Zero-point energy of ²⁴Mg³⁵Cl from local energies

The ²Σ⁺ state of ²⁴Mg³⁵Cl, not rotating and with electron spin ignored, is modelled in cm⁻¹ on the whole line by

H = −2.002 d²/dx² + V, V = 26580y² − 900y³ + 2500y⁴, y = 1 − e⁻ˣ < 1.

Here x = 1.3(r − 2.215) for a bond length r in Å, and the reduced mass 14.227 u gives the kinetic coefficient K = 2.002. V was fitted to CCSD(T)/def2-TZVPP energies from 1.97 to 2.63 Å (rms error 2 cm⁻¹ about its unrounded minimum) and made to keep a single well outside that range; the rounded numbers define H.

Enclose the lowest eigenvalue E₀, and test the spectroscopic formulas for ²⁴Mg³⁵Cl against it. All claims are about this model, not about experiment.

Bounds, including any figure marked "at least", are rounded outwards (lower ones down, upper ones up). Slacks and percentages come from the printed numbers.

Expanding, V = 26580(x² − 1.034x³ + 0.7282x⁴ + …). Perturbation theory then gives levels Y₀₀ + ωₑ(v + ½) − ωₑxₑ(v + ½)², with ωₑ = 2√(2.002·26580) = 461.359556, ωₑxₑ = 1.825536 and Dunham's constant Y₀₀ = 0.078584.

A Morse curve D(y − η)² has levels (2v + 1)√(KD)(1 − η) − K(v + ½)². With D = 26516.7 and η = 6×10⁻⁵, V minus that curve is about −9.546×10⁻⁵ + 3.182y + 63.3y² − 900y³ + 2500y⁴, which is at least −0.033 (lowest at y = 0.198). So

E₀ ≥ √(2.002·26516.7)·0.99994 − 2.002/4 − 0.033 ≥ 229.85.

For A = d/dx + W(y), H = K A†A + U with U = V − KW² + K(1 − y)dW/dy, so E₀ ≥ min U. A linear W repeats the Morse comparison. A term wy² in W would cancel the −900y³ at w ≈ −1.95, and keeps U bounded below for |w| < √(2500/2.002) = 35.3. Take

W = −0.5169 + 115.28y − 1.95y²,
U ≈ 230.2557 − 0.007079y − 21.76y² + 0.08318y³ + 2492y⁴.

U has minima 230.2086 at y = −0.066 and 230.2077 at y = 0.066, so E₀ ≥ 230.207. That removes 79% of the Morse bound's slack. It is still 0.094 under the best upper bound below, 230.3013072. In an uncertified grid solution the discarded K⟨A†A⟩ accounts for 0.00010 cm⁻¹, and the rest is the mean of U above the bound.

From above, take φ = exp(−114.87x − 115.4e⁻ˣ). Integrating by parts, 230.8⟨yⁿ⁺¹⟩ = (1.06 − n)⟨yⁿ⟩ + n⟨yⁿ⁻¹⟩, so ⟨y⟩ = 0.004593, ⟨y²⟩ = 0.00433394958, ⟨y³⟩ = 2.2147×10⁻⁵ and ⟨y⁴⟩ = 5.61477×10⁻⁵. The kinetic energy is 2.002·114.87/2, and

E₀ ≤ ⟨H⟩ ≈ 114.984870 + 115.196380 − 0.019932 + 0.140369, at most 230.30169.

The local energy Hφ/φ ≈ 230.468 + 13.86y − 80.95y² − 900y³ + 2500y⁴ has variance σ² = 0.53992. Also V ≥ 26500y² − 1, which puts E₁ above 685.4. Temple's inequality, E₀ ≥ ⟨H⟩ − σ²/(E₁ − ⟨H⟩), then lowers ⟨H⟩ by 0.53992/(685.4 − 230.30169) ≈ 0.001186, to E₀ ≥ 230.30050.

Now multiply φ by a polynomial F(y). Any positive ψ gives Barta's bound E₀ ≥ min Hψ/ψ, which is the factorization with W = −ψ′/ψ; a linear program chooses F for it. Temple's bound uses the F of lowest energy (Ritz's). Each slack is the distance below 230.3013072, relative to the anharmonic shift |E₀ − ωₑ/2| = 0.378.

degree ≤ | Barta | slack | Temple | slack | Ritz (upper) | time
0 | 223.25 | 1870% | 230.30050 | 0.21% | 230.30169 | 200 ms
2 | 229.71 | 156% | 230.30049 | 0.22% | 230.30166 | 500 ms
4 | 230.224 | 20% | 230.3013062 | 0.00026% | 230.3013074 | 500 ms
6 | 230.30063 | 0.18% | 230.3013071 | 2.6×10⁻⁵% | 230.3013072 | 800 ms
8 | 230.301256 | 0.014% | 230.3013071 | 2.6×10⁻⁵% | 230.3013072 | 1.4 s

Barta's certificate for degree ≤ 4 is F = 1 − 0.0131y + 0.052y² + 0.687y³ + 0.27y⁴. Its local energy dips to 4462 at y = −1.756, 230.2254 at y = −0.066 and 230.2242 at y = 0.065, while φ has an rms width of 0.066 in y. Sturm's theorem shows that neither F nor (H − 230.224)(Fφ)/φ has a root with y ≤ 1.

Barta's bound passes Temple's for φ alone at degree 6. For ²⁴Mg³⁵Cl the best enclosure is 230.3013071 ≤ E₀ ≤ 230.3013072 cm⁻¹. Hence ωₑ/2 = 230.680 is too high by at least 0.37, ωₑ/2 − ωₑxₑ/4 = 230.2234 is too low by at least 0.077 and ωₑ/2 − ωₑxₑ/4 + Y₀₀ = 230.301978 is too high by at least 0.00067.

Gaps and ratios use the printed bounds unless stated. Intermediate decimals and uncertified values are each rounded from full precision. The final lower bound is the table's at degree 6, and the worked certificates are lower rungs.